N-representability conditions along a potential curve: starting from 8 electrons in 6 orbitals of the molecule C=NON(C)C with its O–N4 bond stretched to 1.65 Å

We compare three geometries.
A. The molecule C₃H₈N₂O (SMILES C=NON(C)C, with its heavy atoms numbered from the left), with its O–N4 bond stretched from 1.40 to 1.65 Å. Bond lengths in Å: C1–N2 1.25.
B. The molecule C₃H₈N₂O, with its O–N4 bond stretched from 1.40 to 1.95 Å. Bond lengths in Å: C1–N2 1.25.
C. The molecule C₃H₈N₂O, with its O–N4 bond stretched from 1.40 to 3.45 Å. Bond lengths in Å: C1–N2 1.25.

We keep 8 electrons in 6 atom-centred combinations of RHF/6-31G orbitals, and freeze the other 40. They are 1 = sp(O→N4), 2 = sp(N4→O), 3 = sp(N4), 4 = p(O), 5 = p(C1), 6 = p(N2). At B, 2 = p(N4→O), 4 = pz(O), 5 = pz(C1) and 6 = pz(N2). At C, 1 = p(O→N4), 2 = p(N4→O), 4 = pz(O), 5 = pz(C1) and 6 = pz(N2).

H = Σ h_pq E_pq + ½ Σ (pq|rs)(E_pq E_rs − δ_qr E_ps), where E_pq = a_p†a_q + b_p†b_q, and a and b annihilate up and down electrons. Our bounds are for this finite model, defined by these rounded integrals, with h_pq = h_qp, (pq|rs) = (qp|rs) = (rs|pq) and all others zero. Repulsion integrals under 2 were replaced by their mean field. All energies are in millihartree. H leaves out the nuclear repulsion and the frozen electrons' energy, which change with the geometry, so only the gaps can be compared between geometries. Each integral is given at A/B/C.
h11 = −3854/−3570/−3092, h22 = −3171/−2844/−2140, h33 = −3019/−2895/−2466, h44 = −3574/−3442/−3152, h55 = −1832/−1808/−1740, h66 = −2517/−2460/−2307, h12 = −249/−121/−10, h13 = −22/−21/0, h23 = −194/−181/−60, h45 = 0/0/−7, h46 = −87/−86/−86, h56 = −146/−147/−146
(11|11) = 899/815/731, (11|22) = 428/344/168, (11|33) = 334/292/168, (11|44) = 740/710/680, (11|55) = 213/214/222, (11|66) = 332/330/329, (22|22) = 792/729/639, (22|33) = 645/637/616, (22|44) = 350/292/160, (22|55) = 149/138/106, (22|66) = 222/202/146, (33|33) = 767/786/802, (33|44) = 288/257/160, (33|55) = 134/126/98, (33|66) = 188/174/127, (44|44) = 796/792/782, (44|55) = 220/220/220, (44|66) = 338/338/338, (55|55) = 610/609/605, (55|66) = 352/352/351, (66|66) = 750/750/750
(12|12) = 11/8/0, (13|13) = 2/0/0, (14|14) = 59/49/38, (23|23) = 61/67/77, (24|24) = 2/0/0, (26|26) = 0/0/2, (46|46) = 2/2/3, (56|56) = 5/5/5
(11|12) = 0/−5/−5, (11|13) = −14/−8/−2, (11|23) = 35/35/12, (11|45) = 0/0/3, (11|46) = −8/−7/−6, (11|56) = −3/−3/−3, (22|12) = −4/−12/−13, (22|13) = 5/4/0, (22|23) = 34/27/4, (22|56) = −2/0/0, (33|12) = −14/−17/−11, (33|13) = 10/4/0, (33|23) = 18/9/0, (44|12) = −9/−10/−5, (44|13) = −11/−7/−2, (44|23) = 28/28/11, (44|45) = 0/0/2, (44|46) = −8/−8/−8, (44|56) = −2/−3/−3, (55|12) = −2/−2/0, (55|13) = −3/−2/0, (55|23) = 5/6/4, (55|45) = 3/3/4, (55|46) = −2/−2/−3, (55|56) = −9/−9/−10, (66|12) = 2/0/−3, (66|13) = −7/−4/0, (66|23) = 6/10/8, (66|45) = 2/2/3, (66|46) = −7/−8/−9, (66|56) = −16/−16/−17
(12|23) = 6/6/0, (13|23) = −3/−3/0, (14|16) = −2/0/0, (14|24) = 2/0/0

We want one set of conditions that bounds the energy E of the lowest singlet well at all three geometries. Which are needed where? The variational 2-RDM (two-electron reduced density matrix) lower bound, or bootstrap, is a semidefinite program. Its unknowns are the one- and two-body moments (expectation values), and it minimizes ⟨H⟩ under conditions that the true state meets. The moments that it finds, the minimizer, need not be those of any state. They can be taken real, and averaged over spin rotations and the changes of orbitals' signs that leave H unchanged. We start with the sum rules ⟨N⟩ = 8, ⟨E_pq N⟩ = 8⟨E_pq⟩ and ⟨S²⟩ = 0, and with ⟨O†O⟩ ≥ 0 for every O that removes two electrons (the P condition), adds two (Q) or moves one (G). At each step we try further conditions, going on to larger ones, up to a limit, if none gains much. We shortlist them by their results, and from that list keep the cheapest that lowers the largest gap at least three quarters as much as the best.

For orbital 1, say, α1 = a1†a1, β1 = b1†b1, α1′ = 1 − α1, n1 = E11, m1 = 2 − n1, q1 = n1 − 1, S1 is its spin, and z1 and s1 project on zero and single occupation. Numbers are computed in floating point unless they are called proved. Proved bounds are rounded outwards. Unproved energies and gains can be off by 1 in their last digit, as we round them so that they add up. Working uses the printed numbers, an expectation value given without working uses the unrounded moments, and a 0 may be a small number rounded.

The upper bounds come from trial states. Their main configurations are given as the number of electrons in each orbital, with their weights rounded down.
At A, the lowest singlet eigenvector is at −15056.657, with 112211 40.2%, 202211 21.9%, 112202 9.6%, 112220 6.5%, 022211 5.0%, 202202 4.8%.
At B, the lowest singlet eigenvector is at −14191.216, with 112211 41.6%, 202211 22.4%, 112202 9.8%, 112220 6.9%, 202202 4.7%, 202220 4.3%.
At C, the lowest singlet eigenvector is at −12555.713, with 112211 47.4%, 202211 18.9%, 112202 11.1%, 112220 7.9%, 202220 4.1%, 202202 3.5%.

Step 1. P, Q and G leave gaps of 0.632, 0.874 and 5.994.

We look at A. We show a few of the moments, rounded, in units of 10⁻⁴. We mostly pick ones that differ a lot from the trial state's, or that a test below depends on.
moment | meaning | trial state | minimizer
q5 | excess electrons in p(C1) | −281 | −262
q6 | excess electrons in p(N2) | 849 | 855
S1·S5 | spin correlation of sp(O→N4) and p(C1) | −19 | −92
S2·S5 | spin correlation of sp(N4→O) and p(C1) | 18 | 85
S2·S6 | spin correlation of sp(N4→O) and p(N2) | −5 | −67
E64 | an electron from p(O) to p(N2) | 2246 | 2285
E14² | a pair from p(O) to sp(O→N4) | −67 | −106
Against the trial state, the minimizer changes the terms of H that move no electrons by −0.39. Among the others, it saves most on moving an electron from p(O) to p(N2) (−0.91).

To find the numbered tests, we scan thousands of simple inequalities at the minimizer, and pick a few that it breaks, favouring short ones with a large estimated gain.

(1) X = q5 + q6, the electrons in p(C1) and p(N2) less 2, takes integer values, so X² ≥ X.
⟨X⟩ = ⟨q5 + q6⟩ = −262 + 855 = 593
⟨X²⟩ = ⟨2 − s5 − s6 + 2 q5q6⟩ = 20000 − 7131 − 6915 + 2(−2685) = 584
⟨½X(X − 1)⟩ = ½(584) − ½(593) = −4.5, which is impossible. The trial state gives 1.8. Mixing in 4.5/6.3 ≈ 71% of the trial state would repair it, so alone it can close at most that much of the gap.

We look at B.
moment | meaning | trial state | minimizer
s2 | p(N4→O) singly occupied | 6116 | 6127
q2m3 | excess electrons in p(N4→O) times holes in sp(N4) | 84 | 93
S1·S5 | spin correlation of sp(O→N4) and pz(C1) | −19 | −64
S2·S6 | spin correlation of p(N4→O) and pz(N2) | −6 | −47
E64 | an electron from pz(O) to pz(N2) | 2288 | 2341
Against the trial state, the minimizer changes the terms of H that move no electrons by −0.75. Among the others, it saves most on moving an electron from pz(O) to pz(N2) (−1.24).

(2) An odd number of electrons in sp(O→N4) and sp(N4) leaves a net spin. With Y = q1 + 2 q2 − m3 and T = S1 + S3, Y + 2Tz is odd, so its square is at least 1, and averaging over rotations gives 3Y² + 4T² ≥ 3.
⟨Y²⟩ = ⟨5 + m3 − s1 − 4 s2 + 2 z3 + 4 q1q2 − 2 q1m3 − 4 q2m3⟩ = 50000 + 98 − 6120 − 4(6127) + 2(36) + 4(−3789) − 2(72) − 4(93) = 3870
⟨T²⟩ = ⟨¾ s1 + ¾ s3 + 2 S1·S3⟩ = ¾(6120) + ¾(27) + 2(−18) ≈ 4574
⟨3Y² + 4T² − 3⟩ = 3(3870) + 4(4574) − 30000 = −94, which is impossible. The trial state gives 19.2. So alone it can close at most 94/113.2 ≈ 83% of the gap.

We look at C.
moment | meaning | trial state | minimizer
m4 | holes in pz(O) | 591 | 1280
s1 | p(O→N4) singly occupied | 6900 | 5949
q2m3 | excess electrons in p(N4→O) times holes in sp(N4) | 95 | 443
S2·S5 | spin correlation of p(N4→O) and pz(C1) | −6 | −425
E64 | an electron from pz(O) to pz(N2) | 2244 | 2736
Against the trial state, the minimizer changes the terms of H that move no electrons by −10.65. Among the others, it saves most on moving an electron from pz(O) to pz(N2) (−11.42).

(3) An odd number of electrons in p(N4→O) and sp(N4) leaves a net spin. With Y = q2 − m3 and T = 2 S1 + S2 + S3, Y + 2Tz is odd, so 3Y² + 4T² ≥ 3.
⟨Y²⟩ = ⟨1 + m3 − s2 + 2 z3 − 2 q2m3⟩ = 10000 + 453 − 6786 + 2(62) − 2(443) = 2905
⟨T²⟩ = ⟨3 s1 + ¾ s2 + ¾ s3 + 4 S1·S2 + 4 S1·S3 + 2 S2·S3⟩ = 3(5949) + ¾(6786) + ¾(330) + 4(−4419) + 4(−252) + 2(2) = 4504
⟨3Y² + 4T² − 3⟩ = 3(2905) + 4(4504) − 30000 = −3269, which is impossible. The trial state gives 8.7.

(4) X = m3 − q2, or 3 less the electrons in p(N4→O) and sp(N4), takes integer values, so X² ≥ X.
⟨X⟩ = ⟨m3 − q2⟩ = 453 − (−3035) = 3488
⟨X²⟩ = ⟨1 + m3 − s2 + 2 z3 − 2 q2m3⟩ = 10000 + 453 − 6786 + 2(62) − 2(443) = 2905
⟨½X(X − 1)⟩ = ½(2905) − ½(3488) = −291.5, which is impossible. The trial state gives 46.

Erdahl's T1 condition is ⟨O†O + OO†⟩ ≥ 0 for any sum O of products of three annihilators. The three-body terms cancel. T2 is like T1, but for products of a creator followed by two annihilators. T2′ extends T2 by letting each of its two squares add its own single annihilators, on any of the same orbitals, to O. Braces limit O to some orbitals. Three sets in braces give the orbitals for each of O's three factors. Doublet or quartet limits O to that spin. We can ask that a few orbitals have a positive reduced density matrix, with only the electron numbers and spins that the other orbitals can complete. Its higher moments are new unknowns, shared with any other condition on those orbitals.
A condition's cost is its number of Lagrange multipliers: one for an equation or inequality, and r(r + 1)/2 for each spin block with r rows, which makes 2034 for P, Q and G. Its gain is the rise in the bound when we add it and solve again.
To search for good orbitals for a type of condition, we estimate the gains of many choices at one geometry, solve with up to three of the most promising, and list the best at that geometry. Other candidates may just take the orbitals of a numbered test. In all we solve with 18 conditions, and list 11.
condition | cost | gain at A | gain at B | gain at C | largest gap
(1) alone | 1 | 0.050 | 0.113 | 0.000 | 5.994
(2) alone | 1 | 0.000 | 0.059 | 3.259 | 2.735
(3) alone | 1 | 0.000 | 0.002 | 1.574 | 4.420
T1 on {2}{3}{1,2,3} | 11 | 0.000 | 0.040 | 3.688 | 2.306
density matrix of {5,6} | 15 | 0.054 | 0.126 | 0.554 | 5.440
(4) for every choice of orbitals | 15 | 0.050 | 0.113 | 2.791 | 3.203
quartet T1 on {1,2,3,4,5} | 55 | 0.000 | 0.000 | 0.000 | 5.994
quartet T2 on {1,2}†{1,3,5}{2,3,5} | 78 | 0.000 | 0.045 | 3.044 | 2.950
density matrix of {1,2,3} | 91 | 0.012 | 0.115 | 4.916 | 1.078
density matrix of {4,5,6} | 91 | 0.138 | 0.288 | 2.101 | 3.893
T2′ on {4,5,6}†{5,6}{5,6} | 177 | 0.021 | 0.063 | 0.144 | 5.850
We keep T1 on {2}{3}{1,2,3}, and the gaps become 0.632, 0.834 and 2.306.

Step 2. The largest gap is at C.
moment | meaning | trial state | minimizer
q1 | excess electrons in p(O→N4) | 3009 | 3318
q2m3 | excess electrons in p(N4→O) times holes in sp(N4) | 95 | 316
S1·S3 | spin correlation of p(O→N4) and sp(N4) | −9 | −126
S2·S5 | spin correlation of p(N4→O) and pz(C1) | −6 | −153
E64 | an electron from pz(O) to pz(N2) | 2244 | 2440

(5) This tests the amplitude for moving an electron from p(O→N4) to p(N4→O) with the T2 operators u = b1†a2a3, v = b2†a2a3 and w = b1†a1a3, writing (u,v) for ⟨u†v + vu†⟩.
(u,u) = ⟨β1′α2α3 + β1α2′α3′⟩ = ⟨¼ − ¼ q1 + ¼ q2 − ¼ q1q2 + ¼ q1m3 − ¼ q2m3 + ⅓ S1·S2 + ⅓ S1·S3 + ⅓ S2·S3⟩ = 2500 − ¼(3318) + ¼(−2844) − ¼(−2971) + ¼(149) − ¼(316) + ⅓(−4916) + ⅓(−126) + ⅓(0) ≈ −20.2, which is already impossible
(v,v) = ⟨α2β2′α3 + α2′β2α3′⟩ = ⟨½ s2 + ⅔ S2·S3⟩ = ½(6739) + ⅔(0) = 3369.5
(w,w) = ⟨α1β1′α3 + α1′β1α3′⟩ = ⟨½ s1 + ⅔ S1·S3⟩ = ½(6599) + ⅔(−126) = 3215.5
(u,v) = ⟨−b2†b1α2 + b2†b1α3′⟩ = ⟨−½ E21n2 + ⅓ E21m3 − ⅙ E23E31⟩ = −½(773) + ⅓(−6) − ⅙(6) = −389.5
(u,w) = ⟨a2†a1 − a2†a1β1 − a2†a1α3′⟩ = ⟨½ E21m1 − ⅙ E21m3 − ⅙ E23E31⟩ = ½(731) − ⅙(−6) − ⅙(6) = 365.5
(v,w) = ⟨−a1†b2†b1a2⟩ = ⟨⅔ S1·S2⟩ = ⅔(−4916) ≈ −3277
For O = 8u + 2v + w, (O,O) = 64(−20.2) + 4(3369.5) + 3215.5 + 32(−389.5) + 16(365.5) + 4(−3277) ≈ −4323, which is impossible. The trial state gives 46.

(6) An odd number of electrons in p(N4→O) leaves a net spin. With Y = q2 and T = 2 S1 + S2 + 2 S3, Y + 2Tz is odd, so 3Y² + 4T² ≥ 3.
⟨Y²⟩ = ⟨1 − s2⟩ = 10000 − 6739 = 3261
⟨T²⟩ = ⟨3 s1 + ¾ s2 + 3 s3 + 4 S1·S2 + 8 S1·S3 + 4 S2·S3⟩ = 3(6599) + ¾(6739) + 3(218) + 4(−4916) + 8(−126) + 4(0) ≈ 4833
⟨3Y² + 4T² − 3⟩ = 3(3261) + 4(4833) − 30000 = −885, which is impossible. The trial state gives 8.7.

We solve with 12 conditions, and list 7.
condition | cost | gain at A | gain at B | gain at C | largest gap
(5) alone | 1 | 0.000 | 0.000 | 0.730 | 1.576
T1 on {5,6} | 3 | 0.047 | 0.104 | 0.187 | 2.119
(5) with any coefficients | 6 | 0.000 | 0.002 | 0.787 | 1.519
quartet T2 on {1,2}†{1,3}{2,3} | 21 | 0.000 | 0.014 | 0.788 | 1.518
density matrix of {1,2,3} | 91 | 0.012 | 0.075 | 1.228 | 1.078
T2′ on {1,2}†{3}{1,2} | 115 | 0.000 | 0.012 | 0.788 | 1.518
T2′ on {1,2}†{5}{4,6} | 181 | 0.042 | 0.173 | 0.501 | 1.805
We keep the density matrix of {1,2,3}, and the gaps become 0.620, 0.759 and 1.078.

Step 3. The largest gap is at C.
moment | meaning | trial state | minimizer
q5 | excess electrons in pz(C1) | −59 | 1
S3·S4 | spin correlation of sp(N4) and pz(O) | 0 | −11
S4·S6 | spin correlation of pz(O) and pz(N2) | −153 | −215
E64 | an electron from pz(O) to pz(N2) | 2244 | 2332
E64E56 | electrons from pz(O) to pz(N2) and from pz(N2) to pz(C1) | 3237 | 3445

(7) W = 2 S1·S3 + S3·S4 vanishes unless sp(N4) has an unpaired electron. If only orbital 1 has one too, W ≥ −3/2, and if only 4 has, W ≥ −¾. If both have, W is ¾ in the quartet and −¾ ± ½√3 in the doublets. So, rounding down, W ≥ −(13/8) s3.
⟨(13/8) s3 + 2 S1·S3 + S3·S4⟩ = (13/8)(15) + 2(−11) + (−11) ≈ −8.6, which is impossible. The trial state gives 1.7.

(8) This tests the amplitude for moving an electron from pz(O) to pz(C1) with the T2 operators u = b4†a5a6, v = b4†a4a6 and w = b5†a5a6.
(u,u) = ⟨β4′α5α6 + β4α5′α6′⟩ = ⟨¼ − ¼ q5 − ¼ q6 + ¼ m4q5 + ¼ m4q6 + ¼ q5q6 + ⅓ S4·S5 + ⅓ S4·S6 + ⅓ S5·S6⟩ = −8, which is already impossible
(v,v) = ⟨α4β4′α6 + α4′β4α6′⟩ = ⟨½ m4 − z4 + ⅔ S4·S6⟩ = 205
(w,w) = ⟨α5β5′α6 + α5′β5α6′⟩ = ⟨½ s5 + ⅔ S5·S6⟩ = 221
(u,v) = ⟨−a5†a4 + a5†a4β4′ + a5†a4α6⟩ = ⟨−⅓ E54 + ½ E54m4 + ⅙ E54q6 − ⅙ E64E56⟩ = −9
(u,w) = ⟨b5†b4 − b5†b4α5 − b5†b4α6⟩ = ⟨⅙ E54 − ½ E54n5 − ⅓ E54q6 − ⅙ E64E56⟩ = −9
(v,w) = ⟨−a4†b5†b4a5⟩ = ⟨⅔ S4·S5⟩ = −195
For O = 4u + v + w, (O,O) = 16(−8) + 205 + 221 + 8(−9) + 8(−9) + 2(−195) = −236, which is impossible. The trial state gives 45.

We solve with 13 conditions, and list 7.
condition | cost | gain at A | gain at B | gain at C | largest gap
T1 on {5,6} | 3 | 0.058 | 0.124 | 0.169 | 0.909
quartet T1 on {1,2,3,4,5} | 55 | 0.000 | 0.000 | 0.000 | 1.078
density matrix of {4,5,6} | 91 | 0.136 | 0.256 | 0.349 | 0.729
density matrix of {1,3,4} | 91 | 0.004 | 0.005 | 0.065 | 1.013
(8) for every choice of orbitals | 120 | 0.000 | 0.014 | 0.169 | 0.909
(7) for every choice of orbitals | 120 | 0.000 | 0.000 | 0.048 | 1.030
quartet T2 on {1,2,4}†{1,5,6}{4,5,6} | 171 | 0.117 | 0.213 | 0.356 | 0.722
We keep the density matrix of {4,5,6}, and the gaps become 0.484, 0.503 and 0.729.

Step 4. The largest gap is at C.
moment | meaning | trial state | minimizer
q5 | excess electrons in pz(C1) | −59 | −11
S2·S5 | spin correlation of p(N4→O) and pz(C1) | −6 | −37
E64 | an electron from pz(O) to pz(N2) | 2244 | 2290
E65q1 | an electron from pz(C1) to pz(N2), times excess electrons in p(O→N4) | 2583 | 3029
E21E65 | electrons from p(O→N4) to p(N4→O) and from pz(C1) to pz(N2) | 6661 | 7977

(9) This tests the amplitude for moving an electron from pz(C1) to pz(N2) with the T2 operators u = b6†a1b1, v = b5†a1b1 and w = b5†b1a2.
(u,u) = ⟨α1β1β6′ + α1′β1′β6⟩ = ⟨½ − ½ s1 − ½ q1q6⟩ = 1503
(v,v) = ⟨α1β1β5′ + α1′β1′β5⟩ = ⟨½ − ½ s1 − ½ q1q5⟩ = 1428
(w,w) = ⟨β1α2β5′ + β1′α2′β5⟩ = ⟨¼ + ¼ q1q2 − ¼ q1q5 − ¼ q2q5 − ⅓ S1·S2 − ⅓ S1·S5 + ⅓ S2·S5⟩ = 3442
(u,v) = ⟨b6†b5 − b6†b5α1 − b6†b5β1⟩ = ⟨−½ E65q1⟩ = −1514
(u,w) = ⟨a2†b6†b5a1⟩ = ⟨⅓ E21E65 + ⅙ E61E25⟩ = 1991
(v,w) = ⟨−a2†a1β1 + a2†a1β5⟩ = ⟨−⅙ E21 + ½ E21m1 + ⅓ E21q5 + ⅙ E51E25⟩ = −1395
For O = 4u + 3v − w, (O,O) = 16(1503) + 9(1428) + 3442 + 24(−1514) − 8(1991) − 6(−1395) = −3552, which is impossible. The trial state gives 4152. So alone it can close at most 3552/7704 ≈ 46% of the gap.

We solve with 30 conditions, and list 12. From a long list like this one we also drop some at random, but never the best of all at that geometry.
condition | cost | gain at A | gain at B | gain at C | largest gap
(9) alone | 1 | 0.000 | 0.000 | 0.040 | 0.689
(9) with any coefficients | 6 | 0.000 | 0.000 | 0.040 | 0.689
quartet T2 on {1,2}†{3,5,6}{4,5,6} | 78 | 0.024 | 0.023 | 0.015 | 0.714
T1 on {2}{1,2,3}{4,5,6} | 141 | 0.000 | 0.000 | 0.052 | 0.677
T1 on {5,6}{2,4,5}{2,4,6} | 181 | 0.004 | 0.002 | 0.011 | 0.718
T1 on {1,2,5,6} | 220 | 0.000 | 0.000 | 0.059 | 0.670
density matrices of {1,3,5}, {1,5,6} and {2,5,6} | 273 | 0.013 | 0.028 | 0.229 | 0.500
T2′ on {1}†{1,2}{4,5,6} | 274 | 0.000 | 0.000 | 0.065 | 0.664
density matrices of {1,3,5}, {1,3,6}, {1,5,6} and {2,5,6} | 364 | 0.013 | 0.028 | 0.244 | 0.485
T1 on {1,2,5,6}{1,2,5,6}{2,4,5,6} | 721 | 0.012 | 0.006 | 0.118 | 0.611
T2 on {1,4,6}†{1,2}{1,2,5,6} | 786 | 0.000 | 0.000 | 0.099 | 0.630
T1 on {1,2,4,5,6} | 875 | 0.017 | 0.016 | 0.210 | 0.519
We keep the density matrices of {1,3,5}, {1,5,6} and {2,5,6}, and the gaps become 0.471, 0.475 and 0.500.

The non-parallelity error, the largest gap less the smallest, has gone from 5.362 to 0.029. For comparison, P, Q and G would leave 0.362, 0.453 and 0.624 with all of T1 at a cost of 2695, or 0.006, 0.009 and 0.155 with all of T2′ at a cost of 30201.

For the conditions that we kept, the Lagrange multipliers write H as a constant plus terms with nonnegative expectation values (a sum-of-squares certificate, too long to print). Rounding them and the trial states, checking in exact arithmetic and rounding the result outwards proves −15057.128 ≤ E(A) ≤ −15056.656, −14191.692 ≤ E(B) ≤ −14191.216 and −12556.213 ≤ E(C) ≤ −12555.712.
Evaluating the certificate in the trial state shows where the remaining gap at C is, rounded so as to add up: 0.008 in P, 0.135 in Q, 0.285 in G, 0.014 in the density matrix of {1,2,3}, 0.037 in the density matrix of {4,5,6} and 0.021 in the density matrices of {1,3,5}, {1,5,6} and {2,5,6}. The other condition has under 0.001.